Exactly solvable pieces for the spin-3/2 Heisenberg model on the star lattice with the short diagonals of its dodecagons, J = (1, 1/2, 1)

Spins 3/2 sit on the infinite star lattice with the short diagonals of its dodecagons. Its 2D cell has six sites (A1 to A6), and A6(0,−1) is A6 shifted by (0,−1) cells. Each cell's 21 bonds form three symmetry classes:
class 1, J₁ = 1: A1–A2, A1–A4, A2–A4, A3–A5, A3–A6, A5–A6 (making triangles)
class 2, J₂ = 1/2: A1–A6(0,−1), A2–A5(−1,0), A3–A4 (making dimers)
class 3, J₃ = 1: A1–A3, A1–A3(0,−1), A1–A5(−1,0), A1–A5(0,−1), A2–A3, A2–A3(−1,0), A2–A6(−1,0), A2–A6(0,−1), A4–A5, A4–A5(−1,0), A4–A6, A4–A6(0,−1) (short diagonals, making a connected net)
H = Σ J Sᵢ·Sⱼ counts each bond once, with ħ = 1. Bound the ground-state energy per site, e.

Decimal bounds are rounded outwards (lower ones down, upper ones up). Gaps and percentages come from the printed numbers.

Let cₖ be the mean of ⟨S·S⟩ over class k. The classes have 1, 1/2 and 2 bonds per site, so e = c₁ + (1/4)c₂ + 2c₃. An operator inequality on a small piece, averaged over its symmetry copies, constrains c₁, c₂ and c₃ in any state. Minimizing e under such constraints gives a lower bound. A piece's sites are numbered as listed, and a sum of spins shares its letter with its quantum number.

Single bonds allow −15/4 ≤ c₁, c₂, c₃ ≤ 9/4, so e ≥ −195/16, with the optimum c = (−15/4, −15/4, −15/4).

Stars.
(a) On the six-arm star {A1, A2, A3, A4, A3(0,−1), A5(−1,0), A5(0,−1)}, K = S₂+…+S₇ and T = S₁+K give S₁·K = (1/2)T(T+1) − (1/2)K(K+1) − 15/8, with minimum −15 at (K, T) = (9, 15/2) (next −27/2 at (8, 13/2), then −12 at (7, 11/2)). Its bonds 1–2, 1–4 (class 1) and 1–3, 1–5, 1–6, 1–7 (class 3) give 2c₁ + 4c₃ ≥ −15, which the last optimum's −45/2 violates.
(b) On the seven-arm star {A1, A2, A3, A4, A3(0,−1), A5(−1,0), A5(0,−1), A6(0,−1)}, K = S₂+…+S₈ and T = S₁+K give S₁·K = (1/2)T(T+1) − (1/2)K(K+1) − 15/8, with minimum −69/4 at (K, T) = (21/2, 9) (next −63/4 at (19/2, 8), then −57/4 at (17/2, 7)). Its bonds 1–2, 1–4 (class 1), 1–8 (class 2) and 1–3, 1–5, 1–6, 1–7 (class 3) give 2c₁ + c₂ + 4c₃ ≥ −69/4, which the last optimum's −105/4 violates.
By (a) and (b), e = (1/4)(2c₁ + 4c₃) + (1/4)(2c₁ + c₂ + 4c₃) ≥ −15/4 − 69/16 = −129/16, now at c = (−9/4, −9/4, −21/8).

Simplices.
(c) On the triangle {A1, A2, A3}, T = S₁+S₂+S₃ gives S₁·S₂ + S₁·S₃ + S₂·S₃ = (1/2)T(T+1) − 45/8, with minimum −21/4 at T = 1/2 (next −15/4 at 3/2, then −5/4 at 5/2). Its bonds 1–2 (class 1) and 1–3, 2–3 (class 3) give c₁ + 2c₃ ≥ −21/4, which the last optimum's −15/2 violates.
(d) On the tetrahedron {A1, A2, A3, A4}, T = S₁+S₂+S₃+S₄ gives S₁·S₂ + S₁·S₃ + S₁·S₄ + S₂·S₃ + S₂·S₄ + S₃·S₄ = (1/2)T(T+1) − 15/2, with minimum −15/2 at T = 0 (next −13/2 at 1, then −9/2 at 2). Its bonds 1–2, 1–4, 2–4 (class 1), 3–4 (class 2) and 1–3, 2–3 (class 3) give 3c₁ + c₂ + 2c₃ ≥ −15/2, which the last optimum's −57/4 violates.
The new optimum also rests on a piece of an earlier kind.
(e) On the five-arm star {A1, A3, A3(0,−1), A5(−1,0), A5(0,−1), A6(0,−1)}, K = S₂+…+S₆ and T = S₁+K give S₁·K = (1/2)T(T+1) − (1/2)K(K+1) − 15/8, with minimum −51/4 at (K, T) = (15/2, 6) (next −45/4 at (13/2, 5), then −39/4 at (11/2, 4)). Its bonds 1–6 (class 2) and 1–2, 1–3, 1–4, 1–5 (class 3) give c₂ + 4c₃ ≥ −51/4, which the last optimum's −51/4 just meets.
By (e), (c) and (d), e = (1/8)(c₂ + 4c₃) + (5/8)(c₁ + 2c₃) + (1/8)(3c₁ + c₂ + 2c₃) ≥ −51/32 − 105/32 − 15/16 = −93/16, now at c = (0, −9/4, −21/8).

Complete multipartite pieces.
(f) On the triangular bipyramid {A1, A2, A4, A3, A5(−1,0)}, K = S₄+S₅ and T = S₁+S₂+S₃+K give S₁·S₂ + S₁·S₃ + S₁·K + S₂·S₃ + S₂·K + S₃·K = (1/2)T(T+1) − (1/2)K(K+1) − 45/8, with minimum −45/4 at (K, T) = (3, 1/2) (next −39/4 at (3, 3/2), then −33/4 at (2, 1/2)). Its bonds 1–2, 1–3, 2–3 (class 1), 2–5, 3–4 (class 2) and 1–4, 1–5, 2–4, 3–5 (class 3) give 3c₁ + 2c₂ + 4c₃ ≥ −45/4, which the last optimum's −15 violates.
The new optimum also rests on a piece of an earlier kind.
(g) On the four-arm star {A1, A3, A3(0,−1), A5(−1,0), A5(0,−1)}, K = S₂+S₃+S₄+S₅ and T = S₁+K give S₁·K = (1/2)T(T+1) − (1/2)K(K+1) − 15/8, with minimum −21/2 at (K, T) = (6, 9/2) (next −9 at (5, 7/2), then −15/2 at (4, 5/2)). Its four bonds of class 3 give 4c₃ ≥ −21/2, which the last optimum's −21/2 just meets.
By (g), (c) and (f), e = (1/16)(4c₃) + (5/8)(c₁ + 2c₃) + (1/8)(3c₁ + 2c₂ + 4c₃) ≥ −21/32 − 105/32 − 45/32 = −171/32, now at c = (0, −3/8, −21/8).

Pieces with weighted inner bonds.
(h) On the 5-site piece {A1, A3, A5(−1,0), A3(0,−1), A5(0,−1)}, K = S₄+S₅, L = S₂+S₃+K and T = S₁+L give 2S₁·L + S₄·S₅ = T(T+1) − L(L+1) + (1/2)K(K+1) − 15/2, with minimum −75/4 at (K, L, T) = (2, 5, 7/2) and (3, 6, 9/2) (next −71/4 at (1, 4, 5/2)). Its bonds 4–5 (class 1) and 1–2, 1–3, 1–4, 1–5 (class 3), counted with their weights, give c₁ + 8c₃ ≥ −75/4, which the last optimum's −21 violates.
(i) On the bow tie {A1, A3(0,−1), A5(0,−1), A2, A3}, K = S₂+S₃, L = S₄+S₅, M = K+L and T = S₁+M give 4S₁·M + 3S₄·S₅ + 2S₂·S₃ = 2T(T+1) − 2M(M+1) + (3/2)L(L+1) + K(K+1) − 105/4, with minimum −135/4 at (K, L, M, T) = (2, 1, 3, 3/2), (2, 2, 4, 5/2), (3, 1, 4, 5/2) and (3, 2, 5, 7/2) (next −127/4 at (1, 1, 2, 1/2) and (1, 2, 3, 3/2)). Its bonds 1–4, 2–3 (class 1) and 1–2, 1–3, 1–5, 4–5 (class 3), counted with their weights, give 6c₁ + 15c₃ ≥ −135/4, which the last optimum's −315/8 violates.
(j) On the 7-site piece {A1, A3(0,−1), A5(0,−1), A2, A4, A3, A5(−1,0)}, K = S₂+S₃, L = S₆+S₇, M = S₄+S₅+L, N = K+M and T = S₁+N give 2S₁·N + S₄·S₅ + S₄·L + S₅·L + S₂·S₃ = T(T+1) − N(N+1) + (1/2)M(M+1) − (1/2)L(L+1) + (1/2)K(K+1) − 45/4, with minimum −45/2 at (K, L, M, N, T) = (2, 3, 2, 4, 5/2), (2, 3, 3, 5, 7/2), (3, 3, 2, 5, 7/2) and (3, 3, 3, 6, 9/2) (next −43/2). Its four class-1, two class-2 and six class-3 bonds, counted with their weights, give 6c₁ + 2c₂ + 10c₃ ≥ −45/2, which the last optimum's −27 violates.
By (h), (i) and (j), e = (1/44)(c₁ + 8c₃) + (5/132)(6c₁ + 15c₃) + (1/8)(6c₁ + 2c₂ + 10c₃) ≥ −75/176 − 225/176 − 45/16 = −795/176, now at c = (15/44, −15/44, −105/44).

Trial states give upper bounds.
Point the spins in a plane, with A1 at 0°, A2 at 45°, A3 at 195°, A4 at 285°, A5 at 75°, A6 at 120°, and turn them by 285° and 315° per cell along the two axes. Then c₁ = (3/4)cos 45° + (3/4)cos 75° + (3/4)cos 120°, c₂ = (3/4)cos 90° + (3/4)cos 105° + (3/4)cos 165° and c₃ = (3/4)cos 120° + (3/8)cos 135° + (3/4)cos 150° + (3/8)cos 165°, so e ≤ −3.1840.
Put A3, A5 and A6 down and A1, A2 and A4 up in every cell. Then 0 of 6, 3 of 3 and 12 of 12 bonds are antiparallel, so c = (9/4, −9/4, −9/4) and e ≤ −45/16 = −2.8125.
On each antiparallel bond of class 3, with i up and j down, now apply exp(−2iθ SˣᵢSʸⱼ), and write s = sin θ, u = cos θ. These gates commute, and a partner of spin S shortens a site's mean spin by u^(2S). Summing 2S over a site's partners gives m = 12. With g = uᵐ⁻¹, a gated bond's ⟨S·S⟩ is multiplied by gᵢgⱼ + s(gᵢ + gⱼ), and any other's by u^(2S) for each partner that its ends don't share:
  c₁ = (9/4)u¹⁸
  c₂ = −(9/4)u²⁴
  c₃ = −(9/4)u²² − (9/2)su¹¹
At s = 0.12, c ≈ (1.97464, −1.89056, −2.41678) and e ≤ −3.3315.
Or isolate the 6-site piece {A3, A4, A1, A2, A5, A6}, repeated in every cell. Rotation-averaged ground states make all other bonds vanish. On {A3, A4, A1, A2, A5, A6}, K = S₁+S₂, L = S₃+S₄, M = S₅+S₆, N = L+M and T = K+N give K·N + S₅·S₆ + S₃·S₄ + (1/2)S₁·S₂ = (1/2)T(T+1) − (1/2)N(N+1) + (1/2)M(M+1) + (1/2)L(L+1) − (1/4)K(K+1) − 75/8, with minimum −123/8 at (K, L, M, N, T) = (3, 2, 2, 4, 1), (3, 2, 3, 5, 2) and (3, 3, 3, 6, 3), up to swapping like groups of sites. So e ≤ (−123/8)/6 = −41/16 = −2.5625.

Each row keeps the pieces above it, except in the last column. Gaps run from the exact fractions above to the −3.3315 of the gated state, relative to its magnitude.
pieces added | inequalities kept for these pieces (the strongest for each left side) | e ≥ | gap | e ≥ from these and single bonds
single bonds | 6 | −12.1875 | 266% | −12.1875
stars | 16 | −8.0625 | 142% | −8.0625
simplices | 4 | −5.8125 | 74% | −6.1875
complete multipartite pieces | 9 | −5.3438 | 60% | −7.1875
pieces with weighted inner bonds | 680 | −4.5171 | 36% | −4.5171
The last column also rests on:
  for simplices, e = (1/4)c₂ + (c₁ + 2c₃) ≥ −15/16 − 21/4 = −99/16
  for complete multipartite pieces, e = (5/12)(−c₂) + (2/3)c₃ + (1/3)(3c₁ + 2c₂ + 4c₃) ≥ −15/16 − 5/2 − 15/4 = −115/16
Of the inequalities kept in all rows together, 699 aren't printed above, as no bound in the table needs them.

So −4.5171 ≤ e ≤ −3.3315. The gated state leaves slack 1.3904 in (h), 9.3461 in (i) and 6.3989 in (j). Multiplied by 1/44, 5/132 and 1/8, that is 3%, 30% and 67% of the gap of 1.1856. With e ≤ −3.3315, the inequalities above force c₁ ≥ −2.928; −2.625 ≤ c₃ ≤ −0.483.